A two-dimensional exciton near a metal gate

At the distance d = 10 begins a metal, so v = 1/r − 1/√(r² + 400). In excitonic units the relative motion in the continuum plane has H = −½∇² + V, with V = −v. Enclose E, the second level with angular momentum m = 0.

Bounds are rounded outwards (lower ones down, upper ones up), and coefficients so as to raise the parabola. Gaps and percentages come from the printed numbers.

Near 0, v ≈ 1/r − 0.05, and far out v ≈ 200/r³. Since V ≥ −1/r, the Coulomb level with one node, n = 3/2, gives E ≥ −1²/(2·1.5²) = −2/9. V is concave in r², so it lies below the parabola −0.1008 + 0.0004553r² that touches at r = 10. Its frequency is ω = √0.0009106, so E ≤ −0.1008 + 3ω ≤ −0.0102.

Some values, each from the unrounded v:
r | r·v | V | parabola
0.1 | 0.995 | −9.95 | −0.101
0.4 | 0.980 | −2.45 | −0.101
0.9 | 0.955 | −1.06 | −0.100
2 | 0.900 | −0.450 | −0.0990
3 | 0.852 | −0.284 | −0.0967
4 | 0.804 | −0.201 | −0.0935
5 | 0.757 | −0.151 | −0.0894
9 | 0.590 | −0.0655 | −0.0639
20 | 0.293 | −0.0146 | 0.0813

Temple's E ≥ ⟨H⟩ − variance/(ρ − ⟨H⟩) needs a floor ρ under all but two levels of m = 0. Counting nodes in a staircase below V gives ρ = −0.038.

Lehmann's and Ritz's bounds from (1 + (α − 2)r)exp(−αr), with a geometric sequence of α chosen afresh in each row. The moments (uncertified) are Ritz's, and the variance is that of the mixture with the highest Temple bound. Gaps are relative to the binding at the best upper bound.
functions | first α | ratio | ⟨r⟩ | ⟨v⟩ | variance | lower | upper | gap/binding | seconds, given the α
2 | 0.63 | 1.2 | 3.62 | 0.366 | 5.4e-6 | −0.173112 | −0.173018 | 5.4e-4 | 0.1
3 | 0.63 | 1.2 | 3.51 | 0.394 | 2.0e-7 | −0.17309784 | −0.17309719 | 3.8e-6 | 0.04
4 | 0.4 | 1.3 | 3.51 | 0.394 | 2.7e-9 | −0.1730975632 | −0.1730975596 | 2.1e-8 | 0.04

So −0.1730975632 ≤ E ≤ −0.1730975596. Half of the variance comes from r < 4.1 with two functions, and from r < 12 with 4. Relative to the binding energy, the earlier lower bound falls short of the best upper one by 28% (Coulomb).

Varying d:
d | lower | upper
3.5 | −0.09602 | −0.09601
7 | −0.15326 | −0.15325
10 | −0.17310 | −0.17309
14 | −0.18684 | −0.18683
28 | −0.20441 | −0.20440